Three charges, L = 1 with even parity: a lower bound from the local energy, built term by term

Particles 1 and 2 move with masses 1 and 2 and charges −1 and −1, around a fixed particle 3 of charge 2. The distances of 1 and 2 from 3 are a and b, and from each other u. Throughout, ∇² stands for Σ∇ᵢ²/mᵢ and ∇f·∇g for Σ∇ᵢf·∇ᵢg/mᵢ, summed over the moving particles. E is the lowest level with orbital angular momentum 1 and even parity. In units with ħ = 1, in which the Coulomb energy of unit charges at unit distance is 1,
  H = −∇²/2 + V, with V = −2/a − 2/b + 1/u.
A large variational calculation gives E ≈ −1.14634 (computed), and the continuum for this symmetry starts at −1 (the symmetry rules out s orbitals). The task is to prove a lower bound without a basis set.

The configurations are |a − b| ≤ u ≤ a + b. The cosines of the triangle's angles at 1, 2 and 3 are c₁ = (a² + u² − b²)/(2au), c₂ = (b² + u² − a²)/(2bu) and c = (a² + b² − u²)/(2ab). The Cartesian coordinates x₁, y₁, x₂, y₂ are measured from 3. The lowest state with angular momentum 0 about the z axis is unique and has no nodes beyond those that its symmetry forces, so it is χ times a function of a, b and u, where χ = x₁y₂ − y₁x₂. As ∇²χ = 0, ∇²(χf) = χΔf, where Δf = ∇²f + 2∇χ·∇f/χ. Then
  |∇a|² = 1, |∇b|² = 1/2, |∇u|² = 3/2, ∇a·∇b = 0, ∇a·∇u = c₁, ∇b·∇u = c₂/2, Δa = 4/a, Δb = 2/b, Δu = 6/u.

The local energy of φ = χ exp(−S) is
  W = Hφ/φ = V + ΔS/2 − |∇S|²/2.
For any state ψ of this form, integration by parts gives ⟨ψ|H − W|ψ⟩ = ∫|∇ψ − ψ∇φ/φ|²/2 ≥ 0, so E ≥ inf W (Barta's inequality). Here S must be finite inside the region. It may have cusps, but no kink across a surface, which would add a delta function to W. W is concave in the coefficients of S, so optimizing them is a convex problem with one constraint for each configuration, and only a few constraints are active. Adding a multiple of f to S changes W at the rate Δf/2 − ∇S·∇f. It can raise the best bound by at most its coefficient times the sum of these rates, weighted by the active constraints' Lagrange multipliers. Limits are for ε → 0⁺. Where W diverges, the constraint is that its leading coefficient is not negative, and the rates are those of that coefficient. The rates use the printed coefficients. Multipliers and optimized values are only computed. The multipliers add up to 1, apart from those where W diverges, and negligible ones are left out. “Proved” means that W ≥ the bound, with its denominators cleared, was verified rigorously for all configurations by Bernstein subdivision. Proved bounds are rounded down, and the gaps and their percentages come from the bounds and E as printed.

Start with S = αa + βb + γu, for which
  W = 2(α − 1)/a + (β − 2)/b + (3γ + 1)/u − α²/2 − β²/4 − 3γ²/4 − αγc₁ − βγc₂/2.
With γ = 0, β = 2 and α = 1, E ≥ −1.5 is proved, which leaves a gap of 0.35 to the computed E.
At the optimum, the active constraints are:
  (1) a = 1/ε + 2, b = 2, u = 1/ε (particle 1 far away, in line on the same side of 3): W → −α²/2 − αγ − β²/4 + βγ/2 − 3γ²/4 + β/2 − 1, multiplier 1
  (2) a = 2 + ε, b = ε, u = 2 (particle 2 at 3, in line on the same side of 3): εW → β − 2, multiplier 0.5
  (3) a = ε, b = 2 + ε, u = 2 (particle 1 at 3, in line on the same side of 3): εW → 2α − 2, multiplier 0.5
Constraint (1) lies on a = 1/ε + ℓ, b = ℓ, u = 1/ε for some ℓ, where
  W → (β − 2)/ℓ − (α + γ)²/2 − (β − γ)²/4.

Each new term comes from a scan of simple ones, with constants sized from the variational wave function. Every candidate in turn is added, with all the coefficients roughly optimized, and one is picked by how much of the gap it closes, with a penalty for a long Δf. The other candidates shown are sampled afterwards, favouring those that gain, but leaving out any that beat it or nearly tie. Pairs of the candidates shown are tried too, though some may be skipped. A pair is kept only if it looks clearly better than those tried that include the term picked and have no tiny coefficient. The search also tries dropping a term that it added earlier, or changing any constant in it. These tries are reported only when they are adopted.

Round 1. About 180 candidates are tried for a term δf, including these:
  f = ln(3 + a − b + u), Δf = 4/(a(3 + a − b + u)) − 2/(b(3 + a − b + u)) + 6/(u(3 + a − b + u)) − (3 + 2c₁ − c₂)/(3 + a − b + u)².
  f = ab/(a + b + u), Δf = (a³ − 3a²b + 3a²u − 6ab² + 2b³ + 6b²u)/(2abu(a + b + u)).
  f = u²/(5 + a + b)², Δf = 15/(5 + a + b)² − 8u²/(a(5 + a + b)³) − 4u²/(b(5 + a + b)³) − 4u(2c₁ + c₂)/(5 + a + b)³ + 9u²/(5 + a + b)⁴.
One more from the sample is left out, because its weighted sum of rates is unreliable.
With all the coefficients optimized again:
  f | rates at (1), (2), (3) | weighted sum | best δ | bound
  ln(3 + a − b + u) | 0, −0.14, 0.67 | 0.27 | no gain (meaning under about 1% of what is left to gain)
  ab/(a + b + u) | −0.25, 0.5, 1 | 0.5 | 0.48 | −1.30
  u²/(5 + a + b)² | 0, −0.023, −0.047 | −0.035 | no gain
Keep ab/(a + b + u), so that S = αa + βb + γu + δab/(a + b + u).
With δ = 0.5, γ = 0, β = 1.75 and α = 0.79, E ≥ −1.313 is proved, which leaves a gap of 0.17.
At the optimum, the active constraints are:
  (1) a = 2/ε, b = 1/ε, u = 1/ε (both far away, in line on the same side of 3): W → −α²/2 − αγ − β²/4 + βγ/2 − βδ/4 − 3γ²/4 + γδ/4 − δ²/16, multiplier 0.63
  (2) a = 1/ε², b = 1/ε, u = 1/ε² + 1/ε (both far away, in line on opposite sides of 3): W → −α²/2 − αγ − β²/4 − βγ/2 − βδ/4 − 3γ²/4 − γδ/4 − δ²/16, multiplier 0.37
  (3) a = 2 + ε, b = ε, u = 2 (particle 2 at 3, in line on the same side of 3): εW → β + δ/2 − 2, multiplier 0.69
  (4) a = 0.8ε, b = ε, u = 1.8ε (both at 3, in line on opposite sides of 3): εW → 5α/2 + β + 5γ/3 + 157δ/324 − 71/18, multiplier 0.31

Round 2. About 180 candidates are tried for a term ηf, including these:
  f = abu/(10 + a + b + u)².
  f = 1/(20 + a + b), Δf = −4/(a(20 + a + b)²) − 2/(b(20 + a + b)²) + 3/(20 + a + b)³.
  f = ln(0.3 + a + b − u), Δf = 4/(a(0.3 + a + b − u)) + 2/(b(0.3 + a + b − u)) − 6/(u(0.3 + a + b − u)) − (3 − 2c₁ − c₂)/(0.3 + a + b − u)².
  f = (a − b)/(2 + u), Δf = 4/(a(2 + u)) − 2/(b(2 + u)) − 6(a − b)/(u(2 + u)²) + (c₂ − 2c₁)/(2 + u)² + 3(a − b)/(2 + u)³.
  f = 1/(5 + a + b), Δf = −4/(a(5 + a + b)²) − 2/(b(5 + a + b)²) + 3/(5 + a + b)³.
With all the coefficients optimized again:
  f | rates at (1), (2), (3), (4) | weighted sum | best η | bound
  abu/(10 + a + b + u)² | −0.049, −0.25, 0.020, 0 | −0.11 | no gain
  1/(20 + a + b) | 0, 0, −0.0021, −0.0088 | −0.0042 | −61 | −1.214
  ln(0.3 + a + b − u) | 0, 0, 3.3, 6.1 | 4.2 | 0.056 | −1.237
  (a − b)/(2 + u) | 0, 0, −0.25, 0.75 | 0.06 | no gain
  1/(5 + a + b) | 0, 0, −0.020, −0.14 | −0.057 | −7.5 | −1.206
Keep 1/(5 + a + b), so that S = αa + βb + γu + δab/(a + b + u) + η/(5 + a + b).
With η = −8, δ = 0.8, γ = −0.02, β = 1.6 and α = 0.6, E ≥ −1.208 is proved, which leaves a gap of 0.062.
At the optimum, the active constraints are:
  (1) a = 1.79, b = 1.05, u = 2.84 (in line on opposite sides of 3): multiplier 0.54
  (2) a = 9.8, b = 1.5, u = 8.3 (in line on the same side of 3): multiplier 0.46
  (3) a = 1/ε + ε, b = ε, u = 1/ε (particle 2 at 3, particle 1 far away, in line on the same side of 3): εW → β + δ/2 − 2, multiplier 0.15
  (4) a = ε, b = 1/ε + ε, u = 1/ε (particle 1 at 3, particle 2 far away, in line on the same side of 3): εW → 2α + δ − 2, multiplier 0.0049

Round 3. About 170 candidates are tried for a term ζf, including these:
  f = ln(100 + b² + u²), Δf = 2(1000 + a² + 8b² + 6u²)/(100 + b² + u²)².
  f = (a − b)²/(2 + u), Δf = 8(a − b)/(a(2 + u)) − 4(a − b)/(b(2 + u)) + 3/(2 + u) − 6(a − b)²/(u(2 + u)²) + 2(a − b)(c₂ − 2c₁)/(2 + u)² + 3(a − b)²/(2 + u)³.
  f = (b − u)/(1 + a), Δf = 2/(b(1 + a)) − 6/(u(1 + a)) − 4(b − u)/(a(1 + a)²) + 2c₁/(1 + a)² + 2(b − u)/(1 + a)³.
  f = b(u − a)/(3 + a + u).
  f = a²/(5 + b + u)², Δf = 10/(5 + b + u)² − 4a²/(b(5 + b + u)³) − 12a²/(u(5 + b + u)³) − 8ac₁/(5 + b + u)³ + 6a²(2 + c₂)/(5 + b + u)⁴.
With all the coefficients optimized again:
  f | rates at (1), (2), (3), (4) | weighted sum | best ζ | bound
  ln(100 + b² + u²) | −0.017, 0.074, 0, 0 | 0.025 | 0.45 | −1.198
  (a − b)²/(2 + u) | 0.40, −0.58, −2, −4 | −0.37 | −0.11 | −1.180
  (b − u)/(1 + a) | 0.36, −0.13, 0, 0 | 0.13 | 0.12 | −1.192
  b(u − a)/(3 + a + u) | −0.070, 0.083, 0, −4 | −0.019 | no gain
  a²/(5 + b + u)² | 0.029, −0.063, 0, 0 | −0.013 | −0.83 | −1.201
Keep (a − b)²/(2 + u), so that S = αa + βb + γu + δab/(a + b + u) + η/(5 + a + b) + ζ(a − b)²/(2 + u).
With ζ = −0.1, η = −8, δ = 0.2, γ = −0.086, β = 1.73 and α = 0.708, E ≥ −1.182 is proved, which leaves a gap of 0.036.
At the optimum, the active constraints are:
  (1) a = 4.25, b = 0.87, u = 4.02 (69° apart as seen from 3): multiplier 0.71
  (2) a = 1.53, b = 1.15, u = 2.68 (in line on opposite sides of 3): multiplier 0.19
  (3) a = 1/ε², b = 1/ε, u = 1/ε² + 1/ε (both far away, in line on opposite sides of 3): multiplier 0.1
  (4) a = ε, b = 20 + ε, u = 20 (particle 1 at 3, in line on the same side of 3): εW → 2α + δ − 40ζ/11 − 2η/625 − 2, multiplier 0.026

Round 4. About 170 candidates are tried for a term κf, including these:
  f = ln(50 + a² + b²), Δf = 15/(50 + a² + b²) − 4a²/(50 + a² + b²)² − 2b²/(50 + a² + b²)².
  f = ln(30 + b² + u²), Δf = 2(300 + a² + 8b² + 6u²)/(30 + b² + u²)².
  f = b/(30 + a + u), Δf = 2/(b(30 + a + u)) − 4b/(a(30 + a + u)²) − 6b/(u(30 + a + u)²) − c₂/(30 + a + u)² + b(5 + 4c₁)/(30 + a + u)³.
  f = (b − u)/(2 + b + u), Δf = 2/(b(2 + b + u)) − 6/(u(2 + b + u)) − 2(b − u)/(b(2 + b + u)²) − 6(b − u)/(u(2 + b + u)²) + 2/(2 + b + u)² + 2(2 + c₂)(b − u)/(2 + b + u)³.
With all the coefficients optimized again:
  f | rates at (1), (2), (3), (4) | weighted sum | best κ | bound
  ln(50 + a² + b²) | −0.0011, 0.055, 0, 0 | 0.0097 | 1.8 | −1.171
  ln(30 + b² + u²) | 0.084, −0.048, 0, 0 | 0.051 | 0.70 | −1.164
  b/(30 + a + u) | 0.0037, −0.0016, 0, −0.016 | 0.0019 | 2.7 | −1.176
  (b − u)/(2 + b + u) | 0.0070, 0.067, 0, 0 | 0.018 | 0.21 | −1.177
Keep ln(30 + b² + u²), so that S = αa + βb + γu + δab/(a + b + u) + η/(5 + a + b) + ζ(a − b)²/(2 + u) + κ ln(30 + b² + u²).
With κ = 0.7, ζ = −0.17, η = −8.6, δ = −0.1, γ = −0.233, β = 1.75 and α = 0.744, E ≥ −1.1645 is proved, which leaves a gap of 0.018.
At the optimum, the active constraints are:
  (1) a = 4.09, b = 0.95, u = 4.3 (96° apart as seen from 3): multiplier 0.81
  (2) a = 1.03, b = 2.54, u = 3.41 (142° apart as seen from 3): multiplier 0.07
  (3) a = 400, b = 200, u = 200 (in line on the same side of 3): multiplier 0.06
  (4) a = 2.04, b = 0.51, u = 1.53 (in line on the same side of 3): multiplier 0.06

Round 5. The term ab/(a + b + u) now adds little, as the others alone can reach −1.1642.
Drop it, so that S = αa + βb + γu + η/(5 + a + b) + ζ(a − b)²/(2 + u) + κ ln(30 + b² + u²).
With κ = 0.7, ζ = −0.15, η = −9, γ = −0.226, β = 1.725 and α = 0.72, E ≥ −1.165 is proved, which leaves a gap of 0.019.
At the optimum, the active constraints are:
  (1) a = 4.02, b = 0.91, u = 4.19 (94° apart as seen from 3): multiplier 0.79
  (2) a = 1.16, b = 2.11, u = 3.27 (in line on opposite sides of 3): multiplier 0.09
  (3) a = 50, b = 30, u = 20 (in line on the same side of 3): multiplier 0.08
  (4) a = 2.16, b = 0.58, u = 1.58 (in line on the same side of 3): multiplier 0.04

Round 6. About 170 candidates are tried for a term δf, including these:
  f = (u − a)²/(3 + a + u)³, Δf = −8(u − a)/(a(3 + a + u)³) + 12(u − a)/(u(3 + a + u)³) + (5 − 4c₁)/(3 + a + u)³ − 12(u − a)²/(a(3 + a + u)⁴) − 18(u − a)²/(u(3 + a + u)⁴) − 6(u − a)/(3 + a + u)⁴ + 6(5 + 4c₁)(u − a)²/(3 + a + u)⁵.
  f = (b − u)/(10 + a), Δf = 2/(b(10 + a)) − 6/(u(10 + a)) − 4(b − u)/(a(10 + a)²) + 2c₁/(10 + a)² + 2(b − u)/(10 + a)³.
  f = u²/(10 + u), Δf = 15/(10 + u) − 12u/(10 + u)² + 3u²/(10 + u)³.
  f = (u − a)²/(3 + b)², Δf = −8(u − a)/(a(3 + b)²) + 12(u − a)/(u(3 + b)²) + (5 − 4c₁)/(3 + b)² − 4(u − a)²/(b(3 + b)³) − 4c₂(u − a)/(3 + b)³ + 3(u − a)²/(3 + b)⁴.
  f = ln(5 + b²), Δf = 5/(5 + b²) − 2b²/(5 + b²)².
With all the coefficients optimized again:
  f | rates at (1), (2), (3), (4) | weighted sum | best δ | bound
  (u − a)²/(3 + a + u)³ | 0.00036, −0.014, −0.00021, −0.0060 | −0.0012 | −1.6 | −1.1630
  (b − u)/(10 + a) | 0.019, 0.047, −0.030, −0.13 | 0.012 | 0.57 | −1.1619
  u²/(10 + u) | −0.0075, −0.26, 0.75, 0.70 | 0.059 | 0.065 | −1.1624
  (u − a)²/(3 + b)² | 0.034, −0.25, −0.013, −0.18 | −0.0039 | no gain
  ln(5 + b²) | 0.096, −0.18, −0.068, 0.22 | 0.063 | 0.098 | −1.1607
Keep ln(5 + b²), so that S = αa + βb + γu + η/(5 + a + b) + ζ(a − b)²/(2 + u) + κ ln(30 + b² + u²) + δ ln(5 + b²).
With δ = 0.1, κ = 0.6, ζ = −0.161, η = −8, γ = −0.209, β = 1.697 and α = 0.734, E ≥ −1.1612 is proved, which leaves a gap of 0.015.

In all, S = 0.734a + 1.697b − 0.209u − 8/(5 + a + b) − 0.161(a − b)²/(2 + u) + 0.6 ln(30 + b² + u²) + 0.1 ln(5 + b²)
gives E ≥ −1.1612. The gap is 4.2% of the first one, and 10% of the binding energy. Optimized, all the terms give −1.1607, and leaving out one that was added earlier would give:
  without 1/(5 + a + b): −1.50
  without (a − b)²/(2 + u): −1.50
  without ln(30 + b² + u²): −1.177